Weighted cluster bounds for the t–J model on a chain with triangles, four-rings and four sites per cell at n = 5/8

Spin-½ electrons move on an infinite one-dimensional lattice with sites A, B, C and D in each cell, and the operators c are projected so that no site is doubly occupied. Each cell's bonds, with the far end's cell offset in brackets, are of five types:
  α: A–B
  β: A–C, B–C
  γ: A–D, B–D
  δ: C–C(1)
  ζ: D–C(1)
Coordination numbers are 3 for A, B and D, and 5 for C.

  H = Σ_bonds [−t T_ij + J(S_i·S_j − (1/4) n_i n_j)],

with T_ij = Σ_σ (c†_iσ c_jσ + h.c.), n_i = n_i↑ + n_i↓ and S_i the spin at i. Here t = −1 and J = 1.5. There are n = 5/8 electrons per site, or 5/2 per cell, and e is the ground-state energy per site. How well do clusters of 2 to 10 sites bound e from below?

Bounds are rounded outwards (lower ones down, upper ones up), and levels are rounded down unless marked “about”; a tiny safety margin can shift even round values. Unless stated otherwise, gaps and percentages come from the printed numbers.

Single bonds. Sharing each site's terms equally among its bonds writes H − μ Σ n_i, with μ = −1.8, as a sum of two-site operators h.
  α, 1 per cell (1 = A, 2 = B): h = T_12 + 1.5 S_1·S_2 − 0.375 n_1 n_2 + 0.6(n_1 + n_2). With N = 0 to 2 electrons the lowest levels are 0, −0.4 and −0.3.
  β, 2 per cell (1 = A, 2 = C): h = T_12 + 1.5 S_1·S_2 − 0.375 n_1 n_2 + 0.6 n_1 + 0.36 n_2. The levels are 0, 0.48 − 0.04√634 ≥ −0.5272 and −0.54.
  γ, 2 per cell (1 = A, 2 = D): the same h as α.
  δ, 1 per cell (1 = C, 2 = C): h = T_12 + 1.5 S_1·S_2 − 0.375 n_1 n_2 + 0.36(n_1 + n_2). The levels are 0, −0.64 and −0.78.
  ζ, 1 per cell (1 = D, 2 = C): the same h as β.
A cell has ⟨Σ n_i⟩ = 2.5, so e ≥ [−0.4 + 2 × (−0.54) + 2 × (−0.4) − 0.78 − 0.54 − 1.8 × 2.5]/4 = −2.0250.

Upper bounds come from trial states. Uncorrelated sites, filled at random, have energy −525/2048. A Fermi sea with one fixed spin direction on each site in a quadrupled cell (a net spin of 0.07 per site, densities that differ by up to 0.64 on equivalent sites) gives e ≤ −0.8804. Matrix-product states of bond dimension 16, 40 and 100 give e ≤ −1.1531, −1.1573 and −1.1574. Large domains of trial states with densities 1/2 and 3/4 give e ≤ −1.1691. A gap is the distance from a lower bound to −1.1691, relative to the energy −525/2048 + 1.1691 ≈ 0.9128 gained over the uncorrelated sites.

Anderson's clusters. Averaging a ground state over the lattice's symmetries keeps its energy and gives equivalent terms equal means. The equivalent sites are A ~ B. So if a cluster operator h has the same total coefficient, for each type of term, as one cell of H − μ Σ n_i, then 4e − 2.5μ = ⟨h⟩, which is at least the lowest level λ of h over all sectors of particle number and Sᶻ. Each bound has its own best μ, and a cluster's means refer to a mixture of the lowest states of h with the right density. Several clusters (I, II, …) may share h, and then their λ add. In equal sharing, each of them counts once for every symmetric copy that it has per cell. The table gives the lower bound on e when each total is shared equally, and when the shares are optimized. Sites are named by position, so B1 is site B of cell 1.
row | sites | shape | bonds | largest sector | equal weights | optimized | gap | seconds
(a) | A0 B0 C0; A0 D0 C1; C0 D0 C1 | triangle; path; path | 1α 2β; 1γ 1ζ; 1δ 1ζ | 6 | −1.8194 | −1.7101 | 59% | 0.2
(b) | A0 B0 D0; D0 A1 C1; C0 D0 C1 | triangle; path; path | 1α 2γ; 1β 1ζ; 1δ 1ζ | 6 | −1.7949 | −1.7051 | 59% | 0.2
(c) | A0 C0 D0 C1; A0 B0 C0 D0 | 4-ring; two triangles | 1β 1γ 1δ 1ζ; 1α 2β 2γ | 12 | −1.5390 | −1.4113 | 27% | 0.2
(d) | A0 B0 C0 D0 C1 | two triangles, two 4-rings | 1α 2β 2γ 1δ 1ζ | 30 | −1.3237 | −1.3226 | 17% | <0.1
(e) | D0 A1 B1 C1 D1 C2 | two triangles, two 4-rings, one dangling site | 1α 2β 2γ 1δ 2ζ | 90 | −1.3674 | −1.2628 | 10% | 0.2
(f) | A0 B0 C0 D0 A1 B1 C1 | three triangles, two 4-rings | 2α 4β 2γ 1δ 1ζ | 210 | −1.2937 | −1.2545 | 9.4% | 0.5
(g) | C0 D0 A1 B1 C1 D1 C2 | two triangles, two 4-rings, two dangling sites | 1α 2β 2γ 2δ 2ζ | 210 | −1.3272 | −1.2150 | 5.0% | 0.6
(h) | A0 B0 C0 D0 A1 B1 C1 D1 | four triangles, two 4-rings | 2α 4β 4γ 1δ 1ζ | 560 | −1.2839 | −1.2461 | 8.4% | 0.8
(i) | A0 B0 C0 D0 A1 B1 C1 D1 C2 | four triangles, four 4-rings | 2α 4β 4γ 2δ 2ζ | 1680 | −1.2333 | −1.1935 | 2.7% | 2
(j) | D0 A1 B1 C1 D1 A2 B2 C2 D2 C3 | four triangles, four 4-rings, one dangling site | 2α 4β 4γ 2δ 3ζ | 4200 | −1.2632 | −1.1922 | 2.5% | 5
With equal weights (e), (g) and (j) each lose to some smaller cluster. Optimized, (g) with 7 sites beats every equal-weight row. At equal size, optimized (g) beats (f) despite having fewer bonds.

Number the sites as listed, from 1. Row (a) has bonds α 12, β 13 23 in I, γ 12, ζ 23 in II and δ 13, ζ 23 in III. Its optimized weights, at μ = −2.08, round to
  h on I = T_12 + 2(T_13 + T_23)/2 + 1.5 S_1·S_2 + 3(S_1·S_3 + S_2·S_3)/2 − 0.375 n_1 n_2 − 0.75(n_1 n_3 + n_2 n_3)/2 + 2.5(n_1 + n_2)/2 + 1.25 n_3.
  h on II = 2 T_12 + 0.58 T_23 + 3 S_1·S_2 − 0.06 S_2·S_3 − 0.75 n_1 n_2 + 0.47 n_2 n_3 + 1.66 n_1 − 0.37 n_3 + 1.08 n_2.
  h on III = T_13 + 0.42 T_23 + 1.5 S_1·S_3 + 1.56 S_2·S_3 − 0.375 n_1 n_3 − 0.845 n_2 n_3 − 0.12 n_1 + 1.32 n_3 + n_2.
With 0, 1, 2, … electrons the lowest levels are about 0.000, 0.25, 0.000, 1.50 on I; 0.00, −0.983, −0.985, −0.16 on II; 0.00, −0.655, −0.656, −0.55 on III. The proved minima give e ≥ [−0.0001 − 0.9846 − 0.6561 − 2.08 × 2.5]/4 = −1.7102. A separate certificate, not shown, has less rounded coefficients, and its own minima over all particle numbers give −1.7101.

Row (d) has bonds α 12, β 13 23, γ 14 24, δ 35, ζ 45. Its optimized weights, at μ = −1.127, round to
  h = T_12 + 2(T_13 + T_23)/2 + 2(T_14 + T_24)/2 + T_35 + T_45 + 1.5 S_1·S_2 + 3(S_1·S_3 + S_2·S_3)/2 + 3(S_1·S_4 + S_2·S_4)/2 + 1.5 S_3·S_5 + 1.5 S_4·S_5 − 0.375 n_1 n_2 − 0.75(n_1 n_3 + n_2 n_3)/2 − 0.75(n_1 n_4 + n_2 n_4)/2 − 0.375 n_3 n_5 − 0.375 n_4 n_5 + 2.254(n_1 + n_2)/2 + 0.789 n_3 + 0.338 n_5 + 1.127 n_4.
The levels are about 0.00, −1.37, −2.473, −2.32, −2.472, −1.49. The proved minimum gives e ≥ [−2.4732 − 1.127 × 2.5]/4 ≥ −1.3227. A separate certificate with less rounded coefficients gives −1.3226.

Row (e) has bonds α 23, β 24 34, γ 25 35, δ 46, ζ 14 56. Its optimized weights, at μ = −1.15, round to
  h = T_23 + 2(T_24 + T_34)/2 + 2(T_25 + T_35)/2 + T_46 + 0.67 T_14 + 0.33 T_56 + 1.5 S_2·S_3 + 3(S_2·S_4 + S_3·S_4)/2 + 3(S_2·S_5 + S_3·S_5)/2 + 1.5 S_4·S_6 + 0.73 S_1·S_4 + 0.77 S_5·S_6 − 0.375 n_2 n_3 − 0.75(n_2 n_4 + n_3 n_4)/2 − 0.75(n_2 n_5 + n_3 n_5)/2 − 0.375 n_4 n_6 − 1.16 n_1 n_4 + 0.785 n_5 n_6 + 2.3(n_2 + n_3)/2 + 1.6 n_4 − 0.45 n_6 + 0.57 n_1 + 0.58 n_5.
The levels are about 0.00, −1.28, −2.176, −2.180, −2.175, −2.175, −1.25. The proved minimum gives e ≥ [−2.1802 − 1.15 × 2.5]/4 = −1.2638. A separate certificate with less rounded coefficients gives −1.2628.

Row (g) has bonds α 34, β 35 45, γ 36 46, δ 15 57, ζ 25 67. In its certificate, at μ = −1.15, h is the sum over rows of the coefficient times the average of the operators.
operators | equal share | mean at equal shares (uncertified) | optimized coefficient, rounded
T_ij on δ bonds, total 1:
  T_15 | 1/2 | −0.45 | 0.45
  T_57 | 1/2 | −0.30 | 0.55
T_ij on ζ bonds, total 1:
  T_25 | 1/2 | −0.48 | 0.58
  T_67 | 1/2 | −0.31 | 0.42
S_i·S_j on δ bonds, total 1.5:
  S_1·S_5 | 1/2 | −0.10 | 0.74
  S_5·S_7 | 1/2 | −0.19 | 0.76
n_i n_j on δ bonds, total −0.375:
  n_1 n_5 | 1/2 | 0.21 | −0.305
  n_5 n_7 | 1/2 | 0.57 | −0.07
S_i·S_j on ζ bonds, total 1.5:
  S_2·S_5 | 1/2 | −0.05 | 0.94
  S_6·S_7 | 1/2 | −0.27 | 0.56
n_i n_j on ζ bonds, total −0.375:
  n_2 n_5 | 1/2 | 0.07 | −0.255
  n_6 n_7 | 1/2 | 0.62 | −0.12
n_i on C, total 1.15:
  n_1 | 1/3 | 0.31 | 0.14
  n_5 | 1/3 | 0.81 | 1.07
  n_7 | 1/3 | 0.70 | −0.06
n_i on D, total 1.15:
  n_2 | 1/2 | 0.15 | 0
  n_6 | 1/2 | 0.91 | 1.15
The terms that leave no choice add T_34 + 2(T_35 + T_45)/2 + 2(T_36 + T_46)/2 + 1.5 S_3·S_4 − 0.375 n_3 n_4 + 3(S_3·S_5 + S_4·S_5)/2 − 0.75(n_3 n_5 + n_4 n_5)/2 + 3(S_3·S_6 + S_4·S_6)/2 − 0.75(n_3 n_6 + n_4 n_6)/2 + 2.3(n_3 + n_4)/2.
The levels are about 0.00, −1.00, −1.87, −1.975, −1.986, −1.987, −1.986, −1.11. The proved minimum gives e ≥ [−1.9872 − 1.15 × 2.5]/4 ≥ −1.2156. A separate certificate with less rounded coefficients gives −1.2150. Equal weights let ⟨n_6⟩ exceed ⟨n_2⟩ by 0.76, and the optimum brings both to about 0.71.

Reweighting (g) gains 0.1122, or 71% of its gap at equal weights. By the unrounded bounds of separate runs, reweighting only n_i gives 95% of that gain, only n_i n_j gives 19%, only S_i·S_j gives 10% and only T_ij gives 7%. Reweighting all but n_i gives 33%, all but n_i n_j gives over 99%, all but S_i·S_j gives 98% and all but T_ij gives 99%.

The gap 0.0459 of (g) splits among the terms of H by the difference of their uncertified means:
term | coefficient per site | mean in the bound | in the best trial state | part of the gap
T_ij on α bonds | 0.25 | −0.51640 | −0.21163 | 0.076
T_ij on β bonds | 0.5 | −0.36026 | −0.38525 | −0.012
T_ij on γ bonds | 0.5 | −0.24434 | −0.39147 | −0.074
T_ij on δ bonds | 0.25 | −0.38884 | −0.20115 | 0.047
T_ij on ζ bonds | 0.25 | −0.49350 | −0.22759 | 0.066
S_i·S_j on α bonds | 0.375 | −0.00876 | −0.10219 | −0.035
n_i n_j on α bonds | −3/32 | 0.21737 | 0.23092 | −0.001
S_i·S_j on β bonds | 0.75 | −0.08251 | −0.12127 | −0.029
n_i n_j on β bonds | −0.1875 | 0.32851 | 0.34554 | −0.003
S_i·S_j on γ bonds | 0.75 | −0.21521 | −0.16875 | 0.035
n_i n_j on γ bonds | −0.1875 | 0.37438 | 0.31775 | 0.011
S_i·S_j on δ bonds | 0.375 | −0.10982 | −0.13623 | −0.010
n_i n_j on δ bonds | −3/32 | 0.38376 | 0.54033 | −0.015
S_i·S_j on ζ bonds | 0.375 | −0.18526 | −0.18018 | 0.002
n_i n_j on ζ bonds | −3/32 | 0.40053 | 0.52822 | −0.012

Result: −1.1922 ≤ e ≤ −1.1691, a gap of 2.5%. The lower bound comes from row (j), by a separate certificate that is not shown. The best single-domain mean-field energy found, −0.8804, is too high by 0.2887 to 0.3118.